Ground-state bootstrap of a loop of three Josephson junctions

Superconducting islands 1 and 2 and the ground, 0, are joined by the junctions 1–0 (area 0.75), 1–2 and 2–0 (area 0.5). A junction of the default area, 1, has capacitance C and Josephson energy 0.5, in units of e²/2C. H = 4nᵀc⁻¹n + V, where c is the capacitance matrix in units of C, nⱼ = −i ∂/∂φⱼ counts Cooper pairs, with no cut-off, and
  V = −0.375 cos φ₁ − 0.25 cos φ₂ − 0.5 cos(φ₁ − φ₂).
Bound the ground energy E₀ on both sides.

Bounds, including derived ones, are rounded outwards (lower ones down, upper ones up). Gaps and growth factors come from the printed numbers, and keep two significant digits.

Here c = [1.75, −1; −1, 1.5], so the charging energy is (48n₁² + 64n₁n₂ + 56n₂²)/13. The ground state is invariant under (φ₁, φ₂) → (−φ₁, −φ₂). For an angle θ, write i[H, θ] = 2κm with [θ, m] = i, and V′ = i[m, V]. The stationarity of m sin tθ is the recursion 2κt⟨m cos tθ m⟩ = ⟨V′ sin tθ⟩ − ½κt³⟨cos tθ⟩. For instance, at t = 1:
  θ = φ₁: κ = 48/13, m = (3n₁ + 2n₂)/3, V′ = (9 sin φ₁ + 4 sin φ₂ + 4 sin(φ₁ − φ₂))/24
    ⟨m cos θ m⟩ = (117 − 1152⟨cos φ₁⟩ + 52⟨cos φ₂⟩ − 117⟨cos 2φ₁⟩ − 52⟨cos(φ₁ + φ₂)⟩ + 52⟨cos(φ₁ − φ₂)⟩ − 52⟨cos(2φ₁ − φ₂)⟩)/4608
  θ = φ₁ − φ₂: κ = 40/13, m = 0.4n₁ − 0.6n₂, V′ = 0.15 sin φ₁ − 0.15 sin φ₂ + 0.5 sin(φ₁ − φ₂)
    ⟨m cos θ m⟩ = (130 + 39⟨cos φ₁⟩ + 39⟨cos φ₂⟩ − 800⟨cos(φ₁ − φ₂)⟩ − 39⟨cos(2φ₁ − φ₂)⟩ − 39⟨cos(φ₁ − 2φ₂)⟩ − 130⟨cos(2φ₁ − 2φ₂)⟩)/3200
  θ = φ₂: κ = 56/13, m = (4n₁ + 7n₂)/7, V′ = (6 sin φ₁ + 7 sin φ₂ − 6 sin(φ₁ − φ₂))/28
    ⟨m cos θ m⟩ = (91 + 78⟨cos φ₁⟩ − 1568⟨cos φ₂⟩ − 78⟨cos(φ₁ + φ₂)⟩ + 78⟨cos(φ₁ − φ₂)⟩ − 91⟨cos 2φ₂⟩ − 78⟨cos(φ₁ − 2φ₂)⟩)/6272

For a real periodic F, H is the local energy ε = (H exp F)/exp F plus a positive form in the operators ∂ⱼ − ∂ⱼF. Take
  F = 0.1 cos φ₁ + 0.06 cos φ₂ + 0.16 cos(φ₁ − φ₂)
  ∂₁F = −0.1 sin φ₁ − 0.16 sin(φ₁ − φ₂)
  ∂₂F = −0.06 sin φ₂ + 0.16 sin(φ₁ − φ₂)
  ε = (−4264 − 1527 cos φ₁ − 730 cos φ₂ + 1200 cos 2φ₁ + 960 cos(φ₁ + φ₂) − 1460 cos(φ₁ − φ₂) + 504 cos 2φ₂ + 1280 cos(2φ₁ − φ₂) + 1152 cos(φ₁ − 2φ₂) + 2560 cos(2φ₁ − 2φ₂))/65000
A sum of squares proves ε ≥ −0.148, so E₀ ≥ −0.148.

At level L, an operator O combines products of up to L of V's exponentials, and of up to L − 1 with one nⱼ. Every state has ⟨O†O⟩ ≥ 0, and the ground state is stationary and has ⟨O†[H, O]⟩ ≥ 0 too. The least and greatest ⟨H⟩ that they allow bound E₀, by exactly checked semidefinite duals. The gap is from the lower bound to the best trial energy, relative to the energy gained from V, −E₀ ≈ 0.0716.

L | operators | lower, from ⟨O†O⟩ alone | lower | upper | gap | seconds
1 | 9 | −0.1418 | −0.0792 | none | 0.11 | 0.04
2 | 33 | −0.07206 | −0.0716372 | 1.2288 | 2.5×10⁻⁵ | 0.2
3 | 75 | −0.0716373 | −0.0716354410 | 1.1782 | 1.4×10⁻⁹ | 3

Trial states give E₀ ≤ −0.0295 (a product state) and E₀ ≤ −0.0716354409 (all |nⱼ| ≤ 15). The bootstrap's upper bound can't pass about 0.80, the ground energy with n shifted by (0, 0.5), whose commutators are the same. With constraints left out at level 2:

restriction | lower | distance from the best trial energy grows by
no exponential multiplies an nⱼ | −0.07228 | ×370
no product of two exponentials | −0.07245 | ×460
no new operator uses φ₁ | −0.0730 | ×780
no new operator uses φ₁ − φ₂ | −0.0746 | ×1700
no new operator uses φ₂ | −0.07230 | ×380

The constraints bound other means too. The last two columns are uncertified.

mean of | certified at level 2, with ⟨H⟩ ≤ the trial energy | an optimum of ⟨O†O⟩ ≥ 0 at level 1 | product state
cos φ₁ | [0.11449, 0.11466] | 0.23 | 0.11
cos(φ₁ − φ₂) | [0.16898, 0.16923] | 0.30 | 0.0077
cos φ₂ | [0.07879, 0.07897] | 0.17 | 0.070
n₁² | [0.01990, 0.01996] | 0.035 | 0.0061
n₁n₂ | [−0.01394, −0.01389] | −0.023 | 0 within 10⁻⁴
n₂² | [0.01635, 0.01640] | 0.028 | 0.0025

O = −0.1 sin φ₁ + 0.1 sin φ₂ − sin(φ₁ − φ₂) has zero mean, ⟨O[H, O]⟩ ≤ 1.626 and ⟨O²⟩ ≥ 0.519, so E₁ − E₀ ≤ 3.133 (diagonalization gives 3.090). With a flux phase of π/2 on junction 1–2 instead, level 2 and a trial state put E₀ in [−0.06653, −0.06652], higher by at least 0.00510. With a flux phase of π on junction 1–2 instead, level 2 and a trial state put E₀ in [−0.06140, −0.06138], higher by at least 0.0102. Second-order perturbation theory gives −0.06692, which is provably too high.